The Neumann gap of a polyomino of 23 squares

· · A B · · · · ·
· · C · · · · · ·
· · D · E · · · ·
F G H I J K L M ·
N O P Q · R · S T
U V · · · · · W ·

With ∂ψ/∂n = 0 on the boundary of these 23 unit squares, the continuum −∇² has λ₁ = 0. Bound λ₂. Refine the bounds with high-order elements.

Bounds are rounded outwards (lower ones down, upper ones up). Widths come from the printed bounds.

Let m be the mean of ψ on a square. Over adjacent pairs, Σ(m − m′)² ≤ ∫|∇ψ|², and the variance within the squares is at most ∫|∇ψ|²/π². Adding the variances between and within them gives 1/λ₂ ≤ 1/a + 1/π², where a is the gap of the squares' graph Laplacian.

Dropping FN, GO, HP and UV leaves a tree. Join every pair of squares by its path. By Cauchy–Schwarz, 23/a is at most the largest total length of the paths through one link.

link | smaller side | sizes | each side's summed distances to it | total length
IJ | EJKLMRSTW | 9, 14 | 23, 39 | 9×14 + 14×23 + 9×39 = 799
JK | KLMRSTW | 7, 16 | 15, 54 | 7×16 + 16×15 + 7×54 = 730
HI | ABCDFGH | 7, 16 | 13, 51 | 7×16 + 16×13 + 7×51 = 677
IQ | NOPQUV | 6, 17 | 13, 52 | 6×17 + 17×13 + 6×52 = 635
KL | LMSTW | 5, 18 | 9, 71 | 5×18 + 18×9 + 5×71 = 607
PQ | NOPUV | 5, 18 | 8, 69 | 5×18 + 18×8 + 5×69 = 579
LM | MSTW | 4, 19 | 5, 89 | 4×19 + 19×5 + 4×89 = 527
OP | NOUV | 4, 19 | 4, 87 | 4×19 + 19×4 + 4×87 = 500
DH | ABCD | 4, 19 | 6, 70 | 4×19 + 19×6 + 4×70 = 470
MS | STW | 3, 20 | 2, 108 | 3×20 + 20×2 + 3×108 = 424
CD | ABC | 3, 20 | 3, 89 | 3×20 + 20×3 + 3×89 = 387
AC | AB | 2, 21 | 1, 109 | 2×21 + 21×1 + 2×109 = 281
NO | NU | 2, 21 | 1, 107 | 2×21 + 21×1 + 2×107 = 277
GH | FG | 2, 21 | 1, 77 | 2×21 + 21×1 + 2×77 = 217
AB | B | 1, 22 | 0, 130 | 22 + 130 = 152
ST | T | 1, 22 | 0, 129 | 22 + 129 = 151
SW | W | 1, 22 | 0, 129 | 22 + 129 = 151
NU | U | 1, 22 | 0, 128 | 22 + 128 = 150
OV | V | 1, 22 | 0, 109 | 22 + 109 = 131
FG | F | 1, 22 | 0, 98 | 22 + 98 = 120
KR | R | 1, 22 | 0, 84 | 22 + 84 = 106
EJ | E | 1, 22 | 0, 75 | 22 + 75 = 97

So a ≥ 23/799 and λ₂ ≥ 0.0287. The full Laplacian has the diagonal (2, 1, 2, 2, 1, 2, 3, 4, 3, 3, 3, 2, 2, 3, 4, 3, 2, 1, 3, 1, 2, 2, 1). With 0.0502 taken off it, the pivots are 1.95, 0.437, 0.835, 0.752, 0.950, 1.95, 2.44, 2.21, 2.50, 1.50, 2.28, 1.51, 1.29, 2.30, 2.76, 1.77, 0.412, 0.170, 1.70, 0.362, 0.704, −6.68, 0.00059. Only V's is negative, so a > 0.0502 and λ₂ ≥ 0.0499. From above, try a bilinear ψ with these corner values:

  ·   · −13 −14 −14   ·   ·   ·   ·   ·
  ·   · −13 −13 −14   ·   ·   ·   ·   ·
  ·   · −11 −11   4   3   ·   ·   ·   ·
−10 −10  −9  −7   1   5  13  18  20   ·
−10 −10  −8  −6  −2   8  12  19  22  23
−10 −10  −9  −6  −5  10   9  23  23  23
−10 −10 −10   ·   ·   ·   ·  24  24   ·

Summed from A to W, ∫|∇ψ|² = (4 + 4 + 24 + 64 + 40 + 0 + 16 + 30 + 238 + 330 + 238 + 220 + 52 + 0 + 16 + 40 + 60 + 40 + 60 + 4 + 0 + 4 + 6)/6 = 745/3, ∫ψ² = (6322 + 6808 + 5196 + 3280 + 394 + 3600 + 3088 + 2040 + 556 + 480 + 3364 + 8758 + 14068 + 3600 + 3088 + 1912 + 840 + 3436 + 17058 + 18634 + 3600 + 3424 + 19884)/36 = 66715/18 and ∫ψ = −1. Without its mean, ψ gives λ₂ ≤ 0.0671. On triangles of diameter h, Crouzeix–Raviart elements with Liu's correction, and conforming linear ones, give these lower and upper bounds:

h | edges | lower | upper | width/upper | time
1 | 158 | 0.0531 | 0.0686 | 23% | 10 ms
1/2 | 592 | 0.0573 | 0.0638 | 10% | 20 ms
1/4 | 2288 | 0.0592 | 0.0619 | 4.4% | 40 ms
1/8 | 8992 | 0.0600 | 0.0611 | 1.8% | 0.3 s (also bounding λ₃ to λ₆)

The finest mesh also proves λ₃ ≥ ρ = 0.16. For a normalized trial state u of energy Λ < ρ and a field σ with div σ = −Λu and σ·n = 0 on the walls, let η² = ∫|σ − ∇u|². Lehmann–Goerisch gives 1/λ₂ ≤ 1/Λ + ρη²/(Λ²(ρ − Λ)).

degree | triangles | η² | lower | upper Λ | width/upper | time
2 | 92 | 0.0022 | 0.0587 | 0.0621 | 5.5% | 20 ms
3 | 380, graded | 2.6×10⁻⁵ | 0.060519 | 0.060561 | 0.069% | 40 ms
4 | 668, graded | 7.4×10⁻⁷ | 0.0605414 | 0.0605426 | 0.0020% | 0.1 s